Lowest level of an octomino with free, repulsive and attractive walls

A B ·
C D E
F G H

In the union of these 8 unit squares, a particle has the energy ∫|∇ψ|² + ∮αψ², so that ∂ψ/∂n + αψ = 0 on the boundary. Here α = −1 along the top of E; α = 1 along the left of ACF and the right of B; and α = 0 (free, or Neumann) on every other wall. Bound the lowest eigenvalue λ, in the continuum, and decide its sign. How does λ respond to a change of one wall?

Bounds are rounded outwards (lower ones down, upper ones up). Gaps come from the printed numbers.

A constant ψ gives λ ≤ (1×4 − 1×1)/8 = 3/8. Along a straight run of squares, the energy per unit probability is at least the lowest level of an interval with the same length and end coefficients.

direction | runs | length | α at the ends | level ≥
along x | AB | 2 | 1, 1 | 0.740
along x | CDE, FGH | 3 | 0, 1 | 0.157
along y | ACF, BDG | 3 | 0, 0 | 0
along y | EH | 2 | −1, 0 | −1.067

No square's two runs are cheaper than E's, so slicing gives λ ≥ −0.91.

From above, try a piecewise bilinear ψ with these corner values:

 2  4  2  ·
 2  4  8 20
 2  5  8  9
 2  5  7  8

Summed over A to H, ∫|∇ψ|² = (24 + 96 + 40 + 76 + 556 + 54 + 40 + 12)/6 = 449/3 and ∫ψ² = (336 + 768 + 400 + 1444 + 4804 + 468 + 1426 + 2310)/36 = 2989/9. The integral of ψ² is 208 where α = −1 and 40 where α = 1. So λ ≤ −165/2989 ≤ −0.05520.

Hersch's method gives each shared edge its own number p, and adds p∫ψ² over that edge to the energy on one side and −p∫ψ² on the other, which changes nothing in total. Each square then separates into intervals with these Robin coefficients at their ends (α at walls), and λ is at least the lowest square's level. The table gives each interval's two coefficients and its ground state, with rounded constants and coordinates measured within the square, and adds up the exact levels, each rounded down.

square | x ends: ground state | y ends: ground state | level ≥
A | (1, −0.5): 1 + 1.00x | (−0.2, 0): cosh(0.463(1−y)) | −0.215
B | (0.5, 1): cos(1.14x − 0.41) | (−1.1, 0): cosh(1.28(1−y)) | 1.291 − 1.647 = −0.356
C | (1, −0.7): sinh(0.604x + 0.70) | (−0.1, 0.2): cos(0.278y + 0.35) | −0.365 + 0.077 = −0.288
D | (0.7, −1.2): cosh(1.26x + 0.63) | (0.4, 1.1): cos(1.12y − 0.34) | −1.580 + 1.253 = −0.327
E | (1.2, 0): cos(0.918(1−x)) | (0.5, −1): cosh(1.09y + 0.50) | 0.842 − 1.184 = −0.342
F | (1, −0.7): sinh(0.604x + 0.70) | (0, 0.1): cos(0.311y) | −0.365 + 0.096 = −0.269
G | (0.7, −0.3): sin(0.409x + 0.53) | (0, −0.4): cosh(0.678y) | 0.167 − 0.460 = −0.293
H | (0.3, 0): cos(0.522(1−x)) | (0, −0.5): cosh(0.772y) | 0.272 − 0.596 = −0.324

Hence λ ≥ −0.356, set by B. Subdividing tightens this. Each row below uses the optimal p on its grid for the lower bound, and Rayleigh–Ritz with piecewise biquadratic functions for the upper one. The best trial state's kinetic energy is 0.769. Graded parts grow as 1:3:5:… from both ends.

parts per side | numbers p | functions | lower | upper | gap/kinetic energy | time
1 | 10 | 45 | −0.328 | −0.204 | 16% | 5 ms
2 equal | 52 | 153 | −0.280 | −0.222 | 7.5% | 10 ms
4 graded | 232 | 561 | −0.249 | −0.232 | 2.2% | 20 ms
8 graded | 976 | 2145 | −0.2388 | −0.2345 | 0.56% | 60 ms
16 graded | 4000 | 8385 | −0.2360 | −0.2348 | 0.16% | 0.3 s

The attraction pulls λ below zero, which the bilinear trial state is the first to prove.

With a single wall changed, the same two methods give these enclosures of λ, for each of the six walls.

wall | α | lower | upper
top of E | −1 → 0 | 0.2587 | 0.2590
right of B | 1 → 0 | −0.3026 | −0.3013
left of ACF | 1 → 0 | −0.2933 | −0.2915
bottom of FGH | 0 → ∞ | 0.0402 | 0.0427
right of EH | 0 → ∞ | 0.6318 | 0.6322
top of AB | 0 → ∞ | −0.1960 | −0.1939